Thermal correlation of the spin-½ XXZ model on the two-sided comb at T = 16

The infinite two-sided comb has sites A, B and C in each cell (x). The bonds are A–A(1), A–B, A–C and their translates, where a bare letter means cell 0. Each site has Pauli matrices X, Y, Z, and H is the sum of XᵢXⱼ + YᵢYⱼ + 4 ZᵢZⱼ over bonds. Bound ⟨Z₁Z₂⟩, where spin 1 is on A and spin 2 is on A(1), in any equilibrium state at temperature T = 16 that has all of H's symmetries.

Bounds are rounded outwards (lower ones down, upper ones up), unless marked "about". Gaps come from the printed numbers.

In equilibrium no local operator a can lower the free energy, which gives the energy–entropy balance ⟨a†[H,a]⟩/T ≥ ⟨a†a⟩ ln(⟨a†a⟩/⟨aa†⟩). The right side is convex, and so at least its tangent (1 + t)⟨a†a⟩ − c⟨aa†⟩ whenever c ≥ eᵗ.

Number the nearby sites 3 = A(−1), 4 = B, 5 = C, 6 = A(2), 7 = B(1), 8 = C(1). Then [H, X₁] = −2iZ₁Y₂ − 2iZ₁Y₃ + 8iY₁Z₂ + 8iY₁Z₃ − 2iZ₁Y₄ + 8iY₁Z₄ − 2iZ₁Y₅ + 8iY₁Z₅ and [H, Z₁] = −2iY₁X₂ − 2iY₁X₃ + 2iX₁Y₂ + 2iX₁Y₃ − 2iY₁X₄ + 2iX₁Y₄ − 2iY₁X₅ + 2iX₁Y₅, and so on. Symmetry, with complex conjugation, reduces the averages needed below to m₁ = ⟨Z₁Z₂⟩, m₂ = ⟨X₁X₂⟩, m₃ = ⟨X₁X₄⟩, m₄ = ⟨Z₁Z₄⟩, m₅ = ⟨X₂X₃⟩, m₆ = ⟨X₂X₄⟩, m₇ = ⟨Z₂Z₃⟩ and m₈ = ⟨Z₂Z₄⟩. Each inequality is scaled to whole numbers.

For a lower bound:
a = X₂ + X₁ + iY₁Z₂ + iZ₁Y₂ has ⟨a†a⟩ = 4 − 4m₁ + 8m₂, ⟨aa†⟩ = 4 + 4m₁ and ⟨a†[H,a]⟩ = 24 − 56m₁ + 32m₂ − 32m₃ − 64m₄ − 16m₅ − 32m₆ + 32m₇ + 64m₈, and with t = 2, c = 15/2 gives 39 + 77m₁ − 44m₂ − 4m₃ − 8m₄ − 2m₅ − 4m₆ + 4m₇ + 8m₈ ≥ 0.
a = X₂ − X₁ − iY₁Z₂ + iZ₁Y₂ has ⟨a†a⟩ = 4 − 4m₁ − 8m₂, ⟨aa†⟩ = 4 + 4m₁ and ⟨a†[H,a]⟩ = 40 − 72m₁ − 96m₂ − 32m₃ − 64m₄ + 16m₅ + 32m₆ + 32m₇ + 64m₈, and with t = 2, c = 15/2 gives 41 + 75m₁ + 36m₂ − 4m₃ − 8m₄ + 2m₅ + 4m₆ + 4m₇ + 8m₈ ≥ 0.
Added with weights 4, 5, these make 361 + 683m₁ + 4m₂ − 36m₃ − 72m₄ + 2m₅ + 4m₆ + 36m₇ + 72m₈ ≥ 0. As no m exceeds 1 in size, m₁ ≥ −587/683, about −0.859.

For an upper bound:
a = X₂ − X₁ + iY₁Z₂ − iZ₁Y₂ has ⟨a†a⟩ = 4 + 4m₁, ⟨aa†⟩ = 4 − 4m₁ − 8m₂ and ⟨a†[H,a]⟩ = −40 − 72m₁ − 16m₂ − 32m₃ − 64m₄ − 32m₇ − 64m₈, and with t = 1/2, c = 5/3 gives −11 − 103m₁ − 86m₂ − 12m₃ − 24m₄ − 12m₇ − 24m₈ ≥ 0.
a = X₂ + X₁ − iY₁Z₂ − iZ₁Y₂ has ⟨a†a⟩ = 4 + 4m₁, ⟨aa†⟩ = 4 − 4m₁ + 8m₂ and ⟨a†[H,a]⟩ = −24 − 56m₁ − 16m₂ − 32m₃ − 64m₄ − 32m₇ − 64m₈, and with t = 1, c = 11/4 gives 3 − 45m₁ + 42m₂ − 4m₃ − 8m₄ − 4m₇ − 8m₈ ≥ 0.
The positive operator (1 + Z₂Z₄)(1 + Z₁Z₄) gives 1 + m₁ + m₄ + m₈ ≥ 0.
The positive operator (1 + Z₂Z₃)(1 − Z₁Z₃) gives 1 − 2m₁ + m₇ ≥ 0.
Added with weights 1, 2, 40, 20, these make 55 − 193m₁ − 2m₂ − 20m₃ ≥ 0. As no m exceeds 1 in size, m₁ ≤ 77/193, about 0.399.

Imposing this for every a on k connected sites, at 12 equally spaced t up to ±1.1, with stationarity and positive density matrices on k + 1 sites, is a semidefinite program. Gaps are relative to the size of a 14-site cluster's uncertified −0.24.
k | shapes of k sites | unknown averages | m₁ ≥ | m₁ ≤ | gap | time
1 | 2 | 4 | −1.000 | 1.000 | 833% | 0.3 s
2 | 2 | 10 | −0.596 | 0.035 | 263% | 0.3 s
3 | 3 | 72 | −0.450 | −0.086 | 152% | 2 s

At k = 3, the range is [−1.000, 1.000] without the balance inequalities, [−0.962, −0.036] with only the negative t, [−0.450, −0.079] with only the positive t, and [−0.465, −0.080] with four t up to ±0.9. Leaving out stationarity changes neither end by as much as 0.001. At other temperatures, with the t spaced to suit, it is [−0.075, −0.052] at T = 64, [−0.177, −0.085] at T = 32, [−0.867, 0.014] at T = 8 and [−0.982, 0.067] at T = 4.